Driven two-mode Jaynes–Cummings model: fourth level of a sector

A doublet (σz = ±1, σ₊ = σ₋† = |↑⟩⟨↓|) couples to untruncated oscillators a and b. In units of a's quantum,
H = a†a + b†b + σz + 0.4(abσ₊ + a†b†σ₋) + 0.5(σ₊ + σ₋).
Enclose the fourth-lowest eigenvalue E among the states that H connects to |0,1,↓⟩ (no quanta in a, one in b).

Bounds are rounded outwards (lower ones down, upper ones up). Gaps come from the printed numbers.

abσ₊ annihilates |0,1,↓⟩, and σ₊ and a†b†σ₋ alternately generate |0,1,↓⟩, |0,1,↑⟩, |1,2,↓⟩, |1,2,↑⟩, |2,3,↓⟩, …. In this chain d(n) = ⟨n|H|n⟩ and β(n) = ⟨n−1|H|n⟩², counting sites from 0.
|j,j+1,↓⟩: d(2j) = j + (j+1) − 1 = 2j, β(2j) = 0.16j(j+1).
|j,j+1,↑⟩: d(2j+1) = j + (j+1) + 1 = 2j + 2, β(2j+1) = 0.25.
Thus d = 0, 2, 2, 4, 4, 6, 6, 8, … and β = 0, 0.25, 0.32, 0.25, 0.96, 0.25, 1.92, 0.25, ….

For any weight q > 0, a link can lower the energy by at most qψ(n)² + (β/q)ψ(n−1)², by a completed square. So H ≥ diag R, with R(n) = d(n) − q(n) − β(n+1)/q(n+1) and q(0) = 0. For the tail, q(2j) = 0.64(j+1) and q(2j+1) = 2 give, for n ≥ 1,
R(2j) = 2j − 0.64(j+1) − 0.125 = 1.36j − 0.765,
R(2j+1) = 2j + 2 − 2 − 0.25(j+1) = 1.75j − 0.25.
Beyond site 7, R(n) ≥ R(8) = 4.675 ≥ x = 3.099, so there the pivots of H − x, eliminated inwards by p(n) = d(n) − x − β(n+1)/p(n+1), are at least q(n). From q(8) = 3.2, rounding down:
p(7): 4.901 − 3.2/3.2 → 3.901
p(6): 2.901 − 0.25/3.901 → 2.836
p(5): 2.901 − 1.92/2.836 → 2.223
p(4): 0.901 − 0.25/2.223 → 0.788
p(3): 0.901 − 0.96/0.788 → −0.318
p(2): −1.099 + 0.25/0.318 → −0.313
p(1): −1.099 + 0.32/0.313 → −0.077
p(0): −3.099 + 0.25/0.077 → 0.147
With three negative pivots, Sylvester's law of inertia allows at most three levels below x, so E ≥ 3.099.

Cutting the chain after site 7 can only raise each level (Ritz). At x = 3.101, rounding up:
p(7): 4.899 → 4.899
p(6): 2.899 − 0.25/4.899 → 2.848
p(5): 2.899 − 1.92/2.848 → 2.225
p(4): 0.899 − 0.25/2.225 → 0.787
p(3): 0.899 − 0.96/0.787 → −0.32
p(2): −1.101 + 0.25/0.32 → −0.319
p(1): −1.101 + 0.32/0.319 → −0.097
p(0): −3.101 + 0.25/0.097 → −0.523
Four are negative, so E < 3.101.

Likewise, with more digits and enough sites to converge, for levels 1 to 5:
level | uncoupled | lower | upper
1 | 0 | −0.1268 | −0.1267
2 | 2 | 1.4451 | 1.4452
3 | 2 | 2.4988 | 2.4989
4 | 4 | 3.0997 | 3.0998
5 | 4 | 4.5007 | 4.5008
Levels 3 and 4 stay at least 0.600 apart.

Levels 3 to 5 have the mean spacing D ≈ 1.00. Each row is a separate certificate, whose pivots keep more digits than the worked ones.
last site kept | lower (pivots) | upper (chain cut there) | gap/D | time
3 | 1.95 (tail) | 4.13 | 2.2 | 3 ms
4 | 3.093 | 3.156 | 0.063 | 3 ms
5 | 3.097 | 3.113 | 0.016 | 3 ms
6 | 3.09933 | 3.10007 | 7.4e-4 | 3 ms
8 | 3.0997290 | 3.0997305 | 1.5e-6 | 3 ms
9 | 3.099729968 | 3.099730057 | 8.9e-8 | 3 ms
(tail): set by the least R further out.

The uncertified eigenvector's largest weights are 49% on |2,3,↓⟩, 31% on |1,2,↑⟩ and 13% on |1,2,↓⟩, with ⟨a†a⟩ ≈ 1.48, ⟨b†b⟩ ≈ 2.48 and ⟨σz⟩ ≈ −0.242.